Four neutrons in the 0j15/2 shell with an attraction in J = 2 pairs alone: bounds on the lowest I = 0 level

Four neutrons occupy one j = 15/2 orbit, a finite basis of 16 states. In MeV,
H = −n₂,
where n_J counts the pairs of angular momentum J = 0, 2, …, 14. The lowest level thus has as many J = 2 pairs as its quantum numbers permit. Bound E, the lowest of the three levels with total spin I = 0.

Bounds are rounded outwards (lower ones down, upper ones up), and the certificate's collected terms down. Gaps and percentages come from the printed numbers.

⟨H⟩ depends only on the mean n_J ≥ 0, so minimizing it under any conditions that every state obeys bounds E from below. There are 4·3/2 = 6 pairs, so E ≥ 6·(−1) = −6. Written as a sum over pairs, I² fixes X = 6 n₂ + 20 n₄ + 42 n₆ + 72 n₈ + 110 n₁₀ + 156 n₁₂ + 210 n₁₄ at I(I + 1) + 4·2·j(j + 1) = 510. These sum rules give −3.68, at n₂ = 125/34 and n₁₄ = 79/34.

The square of the rank-k multipole operator (k = 2, …, 15) can't be negative. Recoupled into pairs, it is G_k = 4 + 2 Σ R_k(J) n_J ≥ 0, with R_k(J) = −16{15/2 15/2 J; 15/2 15/2 k} (a 6j symbol). With v particles unpaired (the seniority), the quasi-spin Casimir gives n₀ = (4 − v)(14 − v)/32. The levels divide into 1 with v = 0 and 2 with v = 4, so n₀ ≤ 7/4.

Of these 15 inequalities the minimum violates three. Each step imposes the violated one that raises the bound most. Bounds come from the unrounded minima.
1. G₃ = 4 − (881790 n₀ + 642694 n₂ + 194470 n₄ − 236642 n₆ − 400722 n₈ − 164970 n₁₀ + 294294 n₁₂ + 248430 n₁₄)/440895 is −2.67 there. Imposing G₃ ≥ 0 gives E ≥ −2.81, at n₂ ≈ 2.81, n₈ ≈ 1.28 and n₁₄ ≈ 1.91. In its place, G₁₅ (which was −1.0) would give −2.92 and G₅ (which was −0.80) would give −3.55.
2. G₅ = 4 − (25194 n₀ + 9386 n₂ − 8758 n₄ − 7462 n₆ + 6738 n₈ + 4914 n₁₀ − 9438 n₁₂ + 11154 n₁₄)/12597 is −0.47 there. Imposing G₅ ≥ 0 gives E ≥ −2.75, at n₂ ≈ 2.74, n₈ ≈ 1.27, n₁₂ ≈ 0.296 and n₁₄ ≈ 1.70.
Now all 15 hold. For a certificate, subtract the conditions with rounded multipliers, collect terms, and give all 6 pairs the lowest coefficient:
H ≥ H − 0.3084 G₃ − 0.1401 G₅ − 0.003646 (X − 510)
≥ 0.065 + 0.897 n₀ − 0.468 n₂ − 0.035 n₄ − 0.402 n₆ − 0.468 n₈ − 0.462 n₁₀ − 0.468 n₁₂ − 0.468 n₁₄
≥ 0.065 − 6·0.468 ≥ −2.75.
Leaving out one group at a time, the linear program falls to −3.68 without the odd-rank G_k, and can spare seniority or the even-rank G_k.

Trial states in this sector bound E from above. The one of seniority 0, with n_J ≈ 1.75, 0.18, 0.32, 0.46, 0.61, 0.75, 0.89, 1.04, gives E ≤ −0.17. One of greatest G₂, with n_J ≈ 0.99, 0.06, 1.73, 1.08, 0.13, 0.01, 0.01, 1.99, gives E ≤ −0.06. The best I = 0 vector in 86 determinants (50 ms), with n_J ≈ 0.34, 0.92, 0.97, 0.13, 0.29, 1.63, 1.55, 0.18, gives E ≤ −0.92. The best vector's excess of 1.83 MeV over −2.75 comes from the certificate's terms (multiplier times value in the unrounded state), led by 0.1401·3.58 for G₅ (27%), 1.365·0.338 for n₀ (25%), 0.433·0.965 for n₄ (23%) and 0.3084·1.35 for G₃ (23%). The other 2% is rounding and smaller terms.

For O of the form a†a†a† (T1) or a†a†a (T2), the three-body terms of O†O + OO† ≥ 0 cancel, which leaves 40 matrix conditions on the n_J, of size ≤ 8. Step 2 violates 16, above all T2 at rank 9/2. That one implies −46 n₀ − 56 n₂ + 134 n₄ + 122 n₆ − 13 n₈ + 8 n₁₀ + 96 n₁₂ − 26 n₁₄ ≥ 0, where step 2 has −186, and this cut alone gives −2.46. With all 40, a minimum (uncertified) has n_J ≈ 0.00, 2.14, 0.01, 0.96, 0.76, 0.09, 0.68, 1.37.
conditions | E ≥ | gap | time
sum rules | −3.68 | 412% | <1 ms
linear program | −2.75 | 273% | 1 ms
+ T1 | −2.75 | 273% | 20 ms
+ T2 | −2.15 | 184% | 60 ms
Gaps to the upper bound are shares of the 0.67 MeV of binding below −0.25, the mean energy of all states. So −2.15 ≤ E ≤ −0.92 MeV, with the lower bound from the T2 row, whose own certificate isn't printed.

Adding ⟨H⟩ ≤ −0.92 and extremizing each n_J encloses its mean in the true lowest state.
J | linear program | + T1, T2
0 | 0.00 to 1.34 | 0.00 to 1.20
2 | 0.92 to 2.75 | 0.92 to 2.15
4 | 0.00 to 2.96 | 0.00 to 2.41
6 | 0.00 to 3.35 | 0.00 to 2.96
8 | 0.00 to 4.08 | 0.00 to 2.87
10 | 0.00 to 4.59 | 0.00 to 3.90
12 | 0.00 to 2.93 | 0.00 to 2.77
14 | 0.00 to 2.14 | 0.00 to 2.04
An average state has n₂ = 0.25, so the lowest one has at least 3.6 times as many J = 2 pairs.